Cutting quaterrylene into fragments: lower bounds in the Hubbard model

The molecule is C₄₀H₂₀, with the SMILES c1cc2cccc3c4ccc5c6ccc7c8cccc9cccc(c%10ccc(c%11ccc(c(c1)c23)c4c%115)c6c%107)c98. Its 40 carbons, numbered in that order, have one π orbital each, and the 50 bonds are 1–2–…–34, 36–37, 38–39, 1–34, 3–35, 7–35, 8–36, 11–37, 12–38, 15–39, 16–40, 20–40, 24–40, 25–39, 28–38, 29–37, 32–36 and 33–35. The Hamiltonian is H = −t Σ hᵢⱼ + U Σ nᵢ↑nᵢ↓, where hᵢⱼ = Σσ (c†ᵢσ cⱼσ + h.c.) hops along a bond. Here t = 1 and U = 6, so energies are in units of t.

We bound E₀, the lowest energy of this finite lattice model with 40 π electrons, using interacting pieces of at most six atoms.

Bounds are rounded outwards (lower ones down, upper ones up, after a tiny safety margin that can shift even round values). Gaps and percentages come from the printed numbers.

From above, the best determinant found, which breaks spin symmetry with |n↑ − n↓| up to 0.89, gives −15.981 and a matrix-product state of bond dimension 300 gives E₀ ≤ −19.866, with a hopping energy of −36.9. For a lower bound, put xᵢ = nᵢ − 1 and qᵢ = xᵢ²/2. Since Σxᵢ = 0, the on-site terms equal 6Σqᵢ. If H is cut into pieces, E₀ is at least the sum of their lowest eigenvalues, each taken over all electron numbers N and spins S (Anderson's bound).

Start with the stars (an atom and its neighbours). Each term is shared equally among those of the 40 pieces that contain it. Like pieces share a row.

piece | how many | N, S | energy ≥
−(1/2)(h₁₂ + h₂₃) + 2(q₁ + q₂) + (3/2)q₃ | 16 | 3, 1/2 | −0.6500
−(1/2)(h₁₂ + h₁,₃₄) + 2(q₁ + q₂ + q₃₄) | 4 | 3, 1/2 | −0.6181
−(1/2)(h₂₃ + h₃₄ + h₃,₃₅) + 2(q₂ + q₄) + (3/2)(q₃ + q₃₅) | 2 | 4, 1 | −0.9086
−(1/2)(h₃,₃₅ + h₇,₃₅ + h₃₃,₃₅) + (3/2)(q₃ + q₇ + q₃₃ + q₃₅) | 6 | 4, 1 | −0.9691
−(1/2)(h₆₇ + h₇₈ + h₇,₃₅) + 2q₆ + (3/2)(q₇ + q₈ + q₃₅) | 12 | 4, 1 | −0.9391

So E₀ ≥ −16×0.6500 − 4×0.6181 − 2×0.9086 − 6×0.9691 − 12×0.9391 = −31.7734. The pieces' ground states disagree: ⟨h₆₇⟩ is 0.88 in {6, 7, 8, 35} but 1.17 in {5, 6, 7} (the symmetry-averaged trial state has 0.81), and ⟨q₃₆⟩ is 0.067 in {11, 29, 36, 37} but 0.152 in {8, 32, 36, 37} (the trial state has 0.082). Moving a little of a term to the piece where it contributes the higher energy raises the sum.

The next table tunes the shares, then adds a free-electron piece that spans the whole graph (its minimum is −Σ|one-electron levels|), and then lets overlapping pieces trade terms Sᵢ·Sⱼ, xᵢxⱼ and longer hops that cancel in the sum.

pieces | how many | atoms in each | equal | tuned | free piece | trades | gap/hopping energy | seconds
bonds | 50 | 2 | −56.93 | −56.62 | −45.00 | −45.00 | 68% | 2.1
stars | 40 | 3–4 | −31.78 | −26.02 | −26.02 | −25.72 | 16% | 3.8
connected triples | 80 | 3 | −36.28 | −31.95 | −31.89 | −31.84 | 32% | 7.9
hexagons | 11 | 6 | −27.74 | −27.53 | −27.53 | −27.52 | 21% | 8.9
connected sets of four | 152 | 4 | −35.59 | −25.27 | −25.27 | −24.56 | 13% | 50
bonds with all their neighbours | 50 | 4–6 | −30.53 | −23.98 | −23.98 | −23.26 | 9.2% | 77

For the bonds with all their neighbours, the three steps remove 61%, 0% and 7% of the equal shares' gap. The stars end above the hexagons, although the latter have up to six atoms.

Here is a whole certificate on the bonds with all their neighbours, with the shares from the column “tuned” rounded. Four pieces are left with no terms. Copies are images under the symmetries of H. A piece's slack is its mean in the symmetry-averaged trial state less its bound.

piece | copies | N, S | energy ≥ | slack
−0.2(h₁₂ + h₃,₃₅) − 0.45h₂₃ − 0.25h₃₄ + 0.15q₁ + 2.4(q₂ + q₃) + 0.4q₄ + 0.05q₃₅ | 4 | 5, 1/2 | −0.517 | 0.083
−0.45h₁₂ − 0.25h₁,₃₄ − 0.15h₂₃ + 2.45q₁ + 2.35q₂ − 0.1q₃ + 0.45q₃₄ | 4 | 3, 1/2 or 5, 1/2 | −0.432 | 0.063
−0.35h₁₂ − 0.6h₁,₃₄ − 0.2h₃₃,₃₄ + 3.25q₁ + 0.65q₂ − 0.15q₃₃ + 3q₃₄ | 4 | 3, 1/2 or 5, 1/2 | −0.602 | 0.094
−0.15h₁,₃₄ − 0.2(h₃₂,₃₃ + h₃₃,₃₅) − 0.4h₃₃,₃₄ + 0.15q₁ + 0.05q₃₂ + 2.1q₃₃ + 1.9q₃₄ + 0.1q₃₅ | 4 | 5, 1/2 | −0.473 | 0.084
−0.15(h₂₃ + h₃₄) − 0.3h₃,₃₅ − 0.1(h₇,₃₅ + h₃₃,₃₅) + 0.2(q₂ + q₄) + 1.4q₃ + 1.1q₃₅ | 2 | tie, 5 to 7 electrons | −0.423 | 0.079
−0.15(h₃,₃₅ + h₃₃,₃₅) − 0.35h₆₇ − 0.3h₇₈ − 0.5h₇,₃₅ + 0.55q₆ + 3.25q₇ + 0.1q₈ + 2.3q₃₅ | 4 | tie, 5 to 7 electrons | −0.669 | 0.136
−0.05(h₆₇ + h₇,₃₅ + h₈₉ + h₈,₃₆) − 0.1h₇₈ + 0.1q₆ + 0.65q₇ + 0.5q₈ + 0.05q₉ | 4 | 6, 0 | −0.139 | 0.031
−0.35h₇₈ − 0.9h₈₉ − 0.4h₈,₃₆ − 0.5h₉,₁₀ + 0.15q₇ + 4.35q₈ + 5.2q₉ + 0.7q₁₀ + 0.2q₃₆ | 4 | 5, 1/2 | −1.033 | 0.176
−0.05(h₇₈ + h₈₉ + h₃₂,₃₆ + h₃₆,₃₇) − 0.15h₈,₃₆ + 0.75q₈ + 0.1q₉ + 0.05q₃₂ + 0.8q₃₆ | 4 | 6, 0 | −0.152 | 0.041
−0.35(h₈,₃₆ + h₃₂,₃₆) − 0.3(h₁₁,₃₇ + h₂₉,₃₇) − 0.8h₃₆,₃₇ + 0.2(q₈ + q₃₂) + 0.15(q₁₁ + q₂₉) + 4q₃₆ + 3.8q₃₇ | 2 | 6, 0 | −1.008 | 0.211
−0.5h₉,₁₀ − 0.9h₁₀,₁₁ − 0.4(h₁₁,₁₂ + h₁₁,₃₇) + 0.65q₉ + 5.2q₁₀ + 4.55q₁₁ + 0.15q₁₂ + 0.2q₃₇ | 4 | 5, 1/2 | −1.059 | 0.186
0.05(q₁₁ + q₁₂) | 2 | 2, 0 or 2, 1 | −0.001 | 0.009
−0.1(h₁₀,₁₁ + h₁₁,₁₂ + h₂₉,₃₇) − 0.2h₁₁,₃₇ − 0.05h₃₆,₃₇ + 0.1q₁₀ + q₁₁ + 0.05(q₁₂ + q₂₉) + 0.9q₃₇ | 4 | 6, 0 | −0.283 | 0.065

So E₀ ≥ −4×0.517 − 4×0.432 − 4×0.602 − 4×0.473 − 2×0.423 − 4×0.669 − 4×0.139 − 4×1.033 − 4×0.152 − 2×1.008 − 4×1.059 − 2×0.001 − 4×0.283 = −24.300. The slacks of all copies add up to 4.434, which is this certificate's gap, and 17% of that lies in the piece on {9, 10, 11, 12, 37} and its images. The best entry in the table of all the cuts gives −23.26 ≤ E₀ ≤ −19.866.